Weighted cluster bounds for the t–J–V model on the chain of linked triangles at n = 1/2

Spin-½ electrons move on an infinite one-dimensional lattice with sites A, B and C in each cell, and the operators c are projected so that no site is doubly occupied. Each cell's bonds, with the far end's cell offset in brackets, are of three types:
  α (in triangles): A–B, B–C
  β (in triangles): A–C
  γ (links): C–A(1)
Coordination numbers are 3 for A and C, and 2 for B.

  H = Σ_bonds [−t T_ij + V n_i n_j + J(S_i·S_j − (1/4) n_i n_j)],

with T_ij = Σ_σ (c†_iσ c_jσ + h.c.), n_i = n_i↑ + n_i↓ and S_i the spin at i. Here t = 1, V = 2 and J = 0.4. There are n = 1/2 electrons per site, or 3/2 per cell, and e is the ground-state energy per site. How well do clusters of 2 to 10 sites bound e from below?

Bounds are rounded outwards (lower ones down, upper ones up). Unless stated otherwise, gaps and percentages come from the printed numbers.

Single bonds. First write H as a sum of two-site operators h.
  α, 2 per cell (1 = A, 2 = B): h = −T_12 + 0.4 S_1·S_2 + 1.9 n_1 n_2. With N = 0 to 2 electrons the lowest levels are 0, −1 and 1.6.
  β, 1 per cell (1 = A, 2 = C): the same h as α.
  γ, 1 per cell (1 = C, 2 = A): the same h as α.
The minima add, so e ≥ [2 × (−1) − 1 − 1]/3 ≥ −1.3334.

Upper bounds come from trial states. Uncorrelated sites, filled at random, have energy 19/30. A Fermi sea with one fixed spin direction on each site in a doubled cell (a net spin of 0.25 per site, densities that differ by up to 0.20 on equivalent sites) gives e ≤ −0.2155. Matrix-product states of bond dimension 16, 40 and 100 give e ≤ −0.4042, −0.4055 and −0.4057. A gap is the distance from a lower bound to −0.4057, relative to the energy 19/30 + 0.4057 ≈ 1.0390 gained over the uncorrelated sites.

Anderson's clusters. Averaging a ground state over the lattice's symmetries keeps its energy and gives equivalent terms equal means. The equivalent sites are A ~ C. So if a cluster operator h has the same total coefficient, for each type of term, as one cell of H − μ Σ n_i, then 3e − 1.5μ = ⟨h⟩, which is at least the lowest level λ of h over all sectors of particle number and Sᶻ. Each bound has its own best μ, and a cluster's means refer to a mixture of the lowest states of h with the right density. Several clusters (I, II, …) may share h, and then their λ add. In equal sharing, each of them counts once for every symmetric copy that it has per cell. The table gives the lower bound on e when each total is shared equally, and when the shares are optimized. Sites are named by position, so B1 is site B of cell 1.
row | sites | shape | bonds | largest sector | equal weights | optimized | gap | seconds
(a) | A0 B0 C0; B0 C0 A1 | triangle; path | 2α 1β; 1α 1γ | 6 | −0.7794 | −0.6036 | 19% | 0.1
(b) | A0 B0 C0 A1 | triangle, one dangling site | 2α 1β 1γ | 12 | −0.6757 | −0.5533 | 14% | 0.1
(c) | A0 B0 C0 A1 B1 | triangle, two dangling sites | 3α 1β 1γ | 30 | −0.5438 | −0.4717 | 6.4% | 0.2
(d) | C0 A1 B1 C1 A2 | triangle, two dangling sites | 2α 1β 2γ | 30 | −0.6128 | −0.4861 | 7.7% | 0.1
(e) | A0 B0 C0 A1 B1 C1 | two triangles | 4α 2β 1γ | 90 | −0.5270 | −0.4475 | 4.0% | 0.2
(f) | A0 B0 C0 A1 B1 C1 A2 | two triangles, one dangling site | 4α 2β 2γ | 210 | −0.5324 | −0.4324 | 2.6% | 0.6
(g) | A0 B0 C0 A1 B1 C1 A2 B2 | two triangles, two dangling sites | 5α 2β 2γ | 560 | −0.4932 | −0.4305 | 2.4% | 2
(h) | C0 A1 B1 C1 A2 B2 C2 A3 | two triangles, two dangling sites | 4α 2β 3γ | 560 | −0.6143 | −0.4308 | 2.4% | 0.9
(i) | A0 B0 C0 A1 B1 C1 A2 B2 C2 | three triangles | 6α 3β 2γ | 1680 | −0.4626 | −0.4211 | 1.5% | 1
(j) | A0 B0 C0 A1 B1 C1 A2 B2 C2 A3 | three triangles, one dangling site | 6α 3β 3γ | 4200 | −0.5033 | −0.4206 | 1.4% | 23
With equal weights (f), (h) and (j) each lose to some smaller cluster. Optimized, (e) with 6 sites beats every equal-weight row.

Number the sites as listed, from 1. Row (a) has bonds α 12 23, β 13 in I and α 12, γ 23 in II. Its optimized weights, at μ = 1.84, round to
  h on I = −0.36(T_12 + T_23)/2 − T_13 − 0.16(S_1·S_2 + S_2·S_3)/2 + 0.4 S_1·S_3 + 5.09(n_1 n_2 + n_2 n_3)/2 + 1.9 n_1 n_3 − 4(n_1 + n_3)/2 − 2.65 n_2.
  h on II = −1.64 T_12 − T_23 + 0.96 S_1·S_2 + 0.4 S_2·S_3 − 1.29 n_1 n_2 + 1.9 n_2 n_3 + 0.76 n_2 − 0.44 n_3 + 0.81 n_1.
With 0, 1, 2, … electrons the lowest levels are about 0.00, −3.134, −3.133, 0.04 on I; 0.00, −1.438, −1.436, 0.98 on II. The proved minima give e ≥ [−3.1340 − 1.4382 + 1.84 × 1.5]/3 ≥ −0.6041. A separate certificate, not shown, has less rounded coefficients, and its own minima over all particle numbers give −0.6036.

Row (c) has bonds α 12 23 45, β 13, γ 34. Its optimized weights, at μ = 2.03, round to
  h = −0.04 T_12 − 0.97 T_23 − 0.99 T_45 − T_13 − T_34 − 0.49 S_1·S_2 + 0.41 S_2·S_3 + 0.88 S_4·S_5 + 0.4 S_1·S_3 + 0.4 S_3·S_4 + 1.98 n_1 n_2 + 2.37 n_2 n_3 − 0.55 n_4 n_5 + 1.9 n_1 n_3 + 1.9 n_3 n_4 − 1.98 n_1 − 2.2 n_3 + 0.12 n_4 − 2.3 n_2 + 0.27 n_5.
The levels are about 0.00, −3.73, −4.460, −4.460, −4.12, 0.30. The proved minimum gives e ≥ [−4.4600 + 2.03 × 1.5]/3 ≥ −0.4717.

Row (e) has bonds α 12 23 45 56, β 13 46, γ 34. Its optimized weights, at μ = 2.01, round to
  h = 0.15(T_12 + T_56)/2 − 2.15(T_23 + T_45)/2 − (T_13 + T_46)/2 − T_34 − 0.47(S_1·S_2 + S_5·S_6)/2 + 1.27(S_2·S_3 + S_4·S_5)/2 + 0.4(S_1·S_3 + S_4·S_6)/2 + 0.4 S_3·S_4 + 2.35(n_1 n_2 + n_5 n_6)/2 + 1.45(n_2 n_3 + n_4 n_5)/2 + 1.9(n_1 n_3 + n_4 n_6)/2 + 1.9 n_3 n_4 − 2.12(n_1 + n_6)/2 − 1.9(n_3 + n_4)/2 − 2.01(n_2 + n_5)/2.
The levels are about 0.00, −2.74, −4.24, −4.357, −4.317, −3.00, 0.47. The proved minimum gives e ≥ [−4.3573 + 2.01 × 1.5]/3 ≥ −0.4475.

Row (i) has bonds α 12 23 45 56 78 89, β 13 46 79, γ 34 67. In its certificate, at μ = 2.11, h is the sum over rows of the coefficient times the average of the operators.
operators | equal share | mean at equal shares (uncertified) | optimized coefficient, rounded
T_ij on α bonds, total −2:
  T_12, T_89 | 1/3 | 0.78 | 0.02
  T_23, T_78 | 1/3 | 0.53 | −0.85
  T_45, T_56 | 1/3 | 0.56 | −1.17
T_ij on β bonds, total −1:
  T_13, T_79 | 2/3 | 0.53 | −0.44
  T_46 | 1/3 | 0.36 | −0.56
S_i·S_j on α bonds, total 0.8:
  S_1·S_2, S_8·S_9 | 1/3 | −0.12 | −0.25
  S_2·S_3, S_7·S_8 | 1/3 | −0.14 | 0.64
  S_4·S_5, S_5·S_6 | 1/3 | −0.07 | 0.41
n_i n_j on α bonds, total 3.8:
  n_1 n_2, n_8 n_9 | 1/3 | 0.15 | 0.94
  n_2 n_3, n_7 n_8 | 1/3 | 0.20 | 0.71
  n_4 n_5, n_5 n_6 | 1/3 | 0.15 | 2.15
S_i·S_j on β bonds, total 0.4:
  S_1·S_3, S_7·S_9 | 2/3 | −0.14 | 0.33
  S_4·S_6 | 1/3 | −0.06 | 0.07
n_i n_j on β bonds, total 1.9:
  n_1 n_3, n_7 n_9 | 2/3 | 0.20 | 0.92
  n_4 n_6 | 1/3 | 0.14 | 0.98
n_i on A and C, total −4.22:
  n_1, n_9 | 1/3 | 0.55 | −0.94
  n_3, n_7 | 1/3 | 0.46 | −0.95
  n_4, n_6 | 1/3 | 0.41 | −2.33
n_i on B, total −2.11:
  n_2, n_8 | 2/3 | 0.55 | −0.9
  n_5 | 1/3 | 0.59 | −1.21
The terms that leave no choice add −(T_34 + T_67)/2 + 0.4(S_3·S_4 + S_6·S_7)/2 + 1.9(n_3 n_4 + n_6 n_7)/2.
The levels are about 0.00, −2.42, −3.45, −4.21, −4.429, −4.428, −4.33, −3.59, −2.34, 0.45. The proved minimum gives e ≥ [−4.4287 + 2.11 × 1.5]/3 ≥ −0.4213. A separate certificate with less rounded coefficients gives −0.4211. Equal weights let ⟨T_12⟩ exceed ⟨T_23⟩ by 0.25, and the optimum brings both to about 0.63.

Reweighting (i) gains 0.0415, or 73% of its gap at equal weights. By the unrounded bounds of separate runs, reweighting only T_ij gives 61% of that gain, only n_i gives 15%, only S_i·S_j gives 10% and only n_i n_j gives 6%. Reweighting all but T_ij gives 75%, all but n_i gives 98%, all but S_i·S_j gives 92% and all but n_i n_j gives 99%.

The gap 0.0154 of (i) splits among the terms of H by the difference of their uncertified means:
term | coefficient per site | mean in the bound | in the best trial state | part of the gap
T_ij on α bonds | −2/3 | 0.6345 | 0.6314 | 0.0021
T_ij on β bonds | −1/3 | 0.4966 | 0.5032 | −0.0022
T_ij on γ bonds | −1/3 | 0.5330 | 0.4935 | 0.0132
S_i·S_j on α bonds | 4/15 | −0.1158 | −0.1165 | −0.0002
n_i n_j on α bonds | 19/15 | 0.1784 | 0.1807 | 0.0029
S_i·S_j on β bonds | 2/15 | −0.0918 | −0.0926 | −0.0001
n_i n_j on β bonds | 19/30 | 0.1567 | 0.1517 | −0.0032
S_i·S_j on γ bonds | 2/15 | −0.0292 | −0.0239 | 0.0007
n_i n_j on γ bonds | 19/30 | 0.1056 | 0.1091 | 0.0022

Result: −0.4206 ≤ e ≤ −0.4057, a gap of 1.4%. The lower bound comes from row (j), by a separate certificate that is not shown. The best mean-field energy found, −0.2155, is too high by 0.1902 to 0.2051.